Density-matrix conditions for a 12-site piece of the square lattice in the Hubbard model

The sites, with one orbital each, lie on a square grid:

 1   2
 3   4   5   6
     7   8   9  10
            11  12

The 15 nearest-neighbour bonds are 1–2, 3–4–5–6, 7–8–9–10, 11–12, 1–3, 2–4, 4–7, 5–8, 6–9, 9–11 and 10–12. The Hamiltonian is H = −t Σ hᵢⱼ + Σ εᵢnᵢ + U Σ nᵢ↑nᵢ↓, where hᵢⱼ = Σσ (c†ᵢσ cⱼσ + h.c.) hops along a bond. Here t = 1 and U = 4, so energies are in units of t. The site energy εᵢ is −3 on sites 5 and 8, and 0 elsewhere.

We bound E₀, the lowest energy of this finite lattice model with 10 electrons and any spin, by minimizing ⟨H⟩ under conditions that every two-electron density matrix obeys. The dual solutions are verified in interval arithmetic.

Bounds are rounded outwards (lower ones down, upper ones up). Gaps, gains and their percentages come from the printed numbers.

The one-electron levels are −4.598, −2.681, −2, −1.918, −0.642, −0.312, 0 (twice), 0.676, 1, 2.152 and 2.323, so 10 free electrons close a shell below a gap of 0.330. The best determinant found, which breaks spin symmetry with |n↑ − n↓| up to 0.79, gives E₀ ≤ −14.317 and a Lanczos vector of spin 0 over 627,264 determinants gives E₀ ≤ −15.764, a correlation energy of 1.447.

Averaged over spin rotations and the eight permutations of the sites that preserve H, the one- and two-electron density matrices have 1525 distinct entries, which fix ⟨H⟩ and are tied by ⟨Σnᵢ⟩ = 10 and ⟨c†c(Σnᵢ − 10)⟩ = 0. Condition D asks for ⟨A†A⟩ ≥ 0 for every combination A of products cc, which gives blocks of 78 singlet and 66 triplet pairs. Alone, it lets all 45 electron pairs take the ground state of two electrons with the one-body terms divided by 9. That energy is at least −0.8612 for a singlet and −0.8088 for a triplet, so E₀ ≥ 45×(−0.8612) = −38.7540. This puts 7.53 electrons in one orbital.

Q does the same for c†c†, and G for c†c less a constant, with 144 charge and 144 spin operators. T1 and T2 ask for ⟨A†A + AA†⟩ ≥ 0 with A made of ccc or of c†cc, in which three-electron terms cancel. Here their terms lie on at most two sites or on one of the 26 connected triples. Symmetry splits the blocks further.

conditions | largest block | seconds | E₀ ≥ | gap/correlation energy
DQ | 32 | 2.8 | −18.351 | 179%
DG | 52 | 5.2 | −16.703 | 65%
DQG | 52 | 5.7 | −16.445 | 47%
DQG + T1 | 65 | 6.4 | −16.304 | 37%
DQG + T2 terms within a bond | 52 | 6.8 | −16.445 | 47%
DQG + T2 terms on any two sites | 146 | 11 | −16.378 | 42%
DQG + T1 + T2 | 200 | 18 | −16.120 | 25%

The optima found violate the missing conditions by these lowest eigenvalues, for A with a unit vector of coefficients over distinct products of spin orbitals.

optimum | Q (singlet, triplet) | G (charge, spin) | T1 (spin ½, 3/2) | T2 (spin ½, 3/2)
D | −3.9, −3.9 | −16, −30 | −3.9, −3.7 | −27, −27
DQ | imposed | −0.39, −0.41 | −0.065, −0.032 | −0.43, −0.43
DG | −0.11, −0.017 | imposed | −0.064, −0.010 | −0.072, −0.021
DQG | imposed | imposed | −0.027, −0.0019 | −0.036, −0.027
DQG + T1 | imposed | imposed | imposed | −0.028, −0.023

A most violated T2 operator at the DQG optimum has 5%, 74% and 21% of its weight on one, two and three sites. Of the 0.325 that T1 and T2 gain together, T1 alone brings 43% and T2 within bonds 0%. Taking one block out of DQG lowers its unrounded bound by 0.922 for D's singlets, 0.459 for G's spin block, 0.241 for Q's singlets, 0.087 for G's charge block and 0.021 for D's triplets, and by under 0.001 for Q's triplets. Some of the uncertified optimal moments compare with the symmetry-averaged trial state's as follows.

moment | DQ | DQG | all five | trial state
⟨n₁⟩ | 0.782 | 0.768 | 0.771 | 0.779
⟨n₂⟩ | 0.712 | 0.709 | 0.684 | 0.606
⟨n₄⟩ | 0.801 | 0.777 | 0.785 | 0.829
⟨n₅⟩ | 1.168 | 1.260 | 1.295 | 1.359
⟨n₆⟩ | 0.824 | 0.776 | 0.780 | 0.821
⟨n₁↑n₁↓⟩ | 0.010 | 0.032 | 0.044 | 0.061
⟨n₂↑n₂↓⟩ | 0.003 | 0.020 | 0.025 | 0.022
⟨n₄↑n₄↓⟩ | 0.014 | 0.046 | 0.062 | 0.087
⟨n₅↑n₅↓⟩ | 0.184 | 0.289 | 0.326 | 0.391
⟨n₆↑n₆↓⟩ | 0.016 | 0.030 | 0.035 | 0.051
⟨h₁₂⟩ | 1.041 | 0.941 | 0.939 | 1.020
⟨h₂₄⟩ | 0.731 | 0.736 | 0.737 | 0.673
⟨h₄₅⟩ | 0.829 | 0.807 | 0.874 | 0.954
⟨h₄₇⟩ | 0.733 | 0.679 | 0.694 | 0.730
⟨h₅₆⟩ | 1.322 | 1.154 | 1.153 | 1.131
⟨S₁·S₂⟩ | −0.415 | −0.206 | −0.190 | −0.169
⟨S₂·S₄⟩ | −0.199 | −0.134 | −0.121 | −0.071
⟨S₄·S₅⟩ | −0.282 | −0.149 | −0.164 | −0.180
⟨S₄·S₇⟩ | −0.218 | −0.101 | −0.092 | −0.114
natural occupation 4 | 1.830 | 1.682 | 1.714 | 1.789
natural occupation 5 | 1.257 | 1.139 | 1.270 | 1.696
natural occupation 6 | 0.356 | 0.408 | 0.346 | 0.264
natural occupation 7 | 0.356 | 0.408 | 0.346 | 0.213

As the electron number N varies, the first three rungs give these lower bounds.

N | best determinant | trial spin | E₀ ≤ | DQ | DG | DQG | last gap/correlation energy
6 | −14.437 | 0 | −15.294 | −16.314 | −15.481 | −15.425 | 15%
7 | −15.055 | 1/2 | −16.175 | −17.534 | −16.472 | −16.402 | 20%
8 | −15.268 | 0 | −16.610 | −18.212 | −16.988 | −16.854 | 18%
9 | −14.884 | 1/2 | −16.322 | −18.456 | −17.000 | −16.779 | 32%
10 | −14.317 | 0 | −15.764 | −18.351 | −16.703 | −16.445 | 47%
11 | −13.729 | 1/2 | −14.973 | −17.982 | −16.126 | −15.824 | 68%
12 | −13.154 | 0 | −14.235 | −17.104 | −15.170 | −14.827 | 55%